An electron and a repulsive charge in a disc with a magnetic field: local-energy bounds

In effective atomic units, H = ½(−i∇ + A)² + 1/r acts in the 2D continuum region r < 6, with ψ = 0 at r = 6. The vector potential A_φ = 0.025r describes a uniform field B = 0.05. States go as e^(imφ). Bound E, the lowest level with m = 1, from both sides. Levels are counted within that sector.

Bounds, including intermediate ones, are rounded outwards (lower ones down, upper ones up). Gaps and shortfalls come from the printed numbers.

Here ½(m/r + A_φ)² = 0.5/r² + 0.025 + 0.0003125r². Since 1/r + 0.025 + 0.0003125r² ≥ 0.202, and the lowest level without it is at least 0.2039, E ≥ 0.4059.

Put r = 6x and write the radial function as r f(x). On 0 < x < 1,
  Hf = [−100x f″ − 300f′ + (1200 + 180x + 81x³)f]/(7200x).
The boundary condition is f(1) = 0. If f > 0 inside, E lies between the extremes of the local energy e = Hf/f (Barta). For e to stay finite, f needs f′(0) = 4f(0) (the cusp) and f″(1) = −3f′(1).

For f = a₀ + a₁x + a₂x² + a₃x³ that means 4a₀ − a₁ = 0, a₀ + a₁ + a₂ + a₃ = 0 and 3a₁ + 8a₂ + 15a₃ = 0, so f = 1 + 4x − 9x² + 4x³ = (1 − x)(1 + 5x − 4x²). Then e = (4060 − 1300x − 213x² + 135x³ − 108x⁴)/(2400 + 12000x − 9600x²), which is least near x = 0.79 and greatest at x = 0, so 0.49 ≤ E ≤ 203/120.

Degree 4 allows:
  f = (1 − x)(1 + 5x + 5x² − 7x³) = 1 + 4x − 12x³ + 7x⁴,
  f′ = 4 − 36x² + 28x³,
  f″ = −72x + 84x²,
  7200x·Hf = 4980x + 18720x² − 31119x³ + 6564x⁴ + 1260x⁵ − 972x⁶ + 567x⁷,
  e = (1660 + 7900x − 2473x² − 285x³ + 135x⁴ − 189x⁵)/(2400 + 12000x + 12000x² − 16800x³).
Expand both polynomials in x^j(1 − x)^(5 − j):
j | numerator | denominator | ratio
0 | 1660 | 2400 | 0.692
1 | 16200 | 24000 | 0.675
2 | 45727 | 84000 | 0.544
3 | 56296 | 115200 | 0.489
4 | 32046 | 62400 | 0.514
5 | 6748 | 9600 | 0.703
The denominators are positive, so f has no other zero and e is a weighted mean of the ratios. Rows 3 and 5, rounded outwards, prove 0.488 ≤ E ≤ 0.703.

Degree 8 does better:
  f = (1 − x)(35 + 175x + 221x² − 93x³ − 304x⁴ − 142x⁵ + 375x⁶ − 125x⁷) = 35 + 140x + 46x² − 314x³ − 211x⁴ + 162x⁵ + 517x⁶ − 500x⁷ + 125x⁸,
  f′ = 140 + 92x − 942x² − 844x³ + 810x⁴ + 3102x⁵ − 3500x⁶ + 1000x⁷,
  f″ = 92 − 1884x − 2532x² + 3240x³ + 15510x⁴ − 21000x⁵ + 7000x⁶,
  7200x·Hf = 137500x + 551400x² + 140715x³ − 865380x⁴ − 2321454x⁵ + 3774126x⁶ − 1524031x⁷ + 73122x⁸ + 64377x⁹ − 40500x¹⁰ + 10125x¹¹,
  e = (137500 + 688900x + 829615x² − 35765x³ − 2357219x⁴ + 1416907x⁵ − 107124x⁶ − 34002x⁷ + 30375x⁸ − 10125x⁹)/(252000 + 1260000x + 1591200x² − 669600x³ − 2188800x⁴ − 1022400x⁵ + 2700000x⁶ − 900000x⁷).
Expand both polynomials in x^j(1 − x)^(9 − j):
j | numerator | denominator | ratio
0 | 137500 | 252000 | 0.54563
1 | 1926400 | 3528000 | 0.54603
2 | 11290815 | 20743200 | 0.54431
3 | 36610740 | 66916800 | 0.54711
4 | 70753506 | 129520800 | 0.54627
5 | 83678862 | 153633600 | 0.54467
6 | 60437939 | 110750400 | 0.54571
7 | 25698518 | 46900800 | 0.54793
8 | 5863947 | 10735200 | 0.54624
9 | 559062 | 1022400 | 0.54681
Rows 2 and 7, rounded outwards, prove 0.54431 ≤ E ≤ 0.54794. Subdivision sharpens that to 0.54559 ≤ E ≤ 0.54682, with e least near x = 0.11.

The next level in the sector is Δ ≈ 0.578 higher. Polynomials fitted to flatten e about a numerical solution's energy, checked exactly, give:
degree | lower | upper | gap/Δ | seconds
5 | 0.48 | 0.62 | 0.24 | 0.01
7 | 0.5435 | 0.5493 | 0.010 | 0.02
9 | 0.54609 | 0.54627 | 3.1e-4 | 0.01
11 | 0.5461739 | 0.5461776 | 6.4e-6 | 0.02
14 | 0.5461757046 | 0.5461757061 | 2.6e-9 | 0.03

At E ≈ 0.5462 the eigenfunction's series begins 1 + 4x + 1.31x² − 8.96x³ − 6.49x⁴ + 7.47x⁵, and f/35 begins 1 + 4x + 1.31x² − 8.97x³ − 6.03x⁴ + 4.63x⁵. The printed f of degree 8 has ⟨r⟩ ≈ 3.706, against 3.705 for the eigenfunction (both uncertified). Its bounds are 0.0021 Δ apart, while its mean energy is only 2.4e-7 Δ above E (from unrounded values). The comparison bound falls short of the best upper bound by 0.24 Δ (potential's minimum).

Local-energy bounds on the lowest level at five values of m:
m | lower | upper
1 | 0.54617 | 0.54618
0 | 0.46910 | 0.46911
−1 | 0.49617 | 0.49618
−2 | 0.59848 | 0.59849
−3 | 0.75246 | 0.75247
So E lies above the lowest levels of m = 0 and −1, and below every level of m = −2 and −3.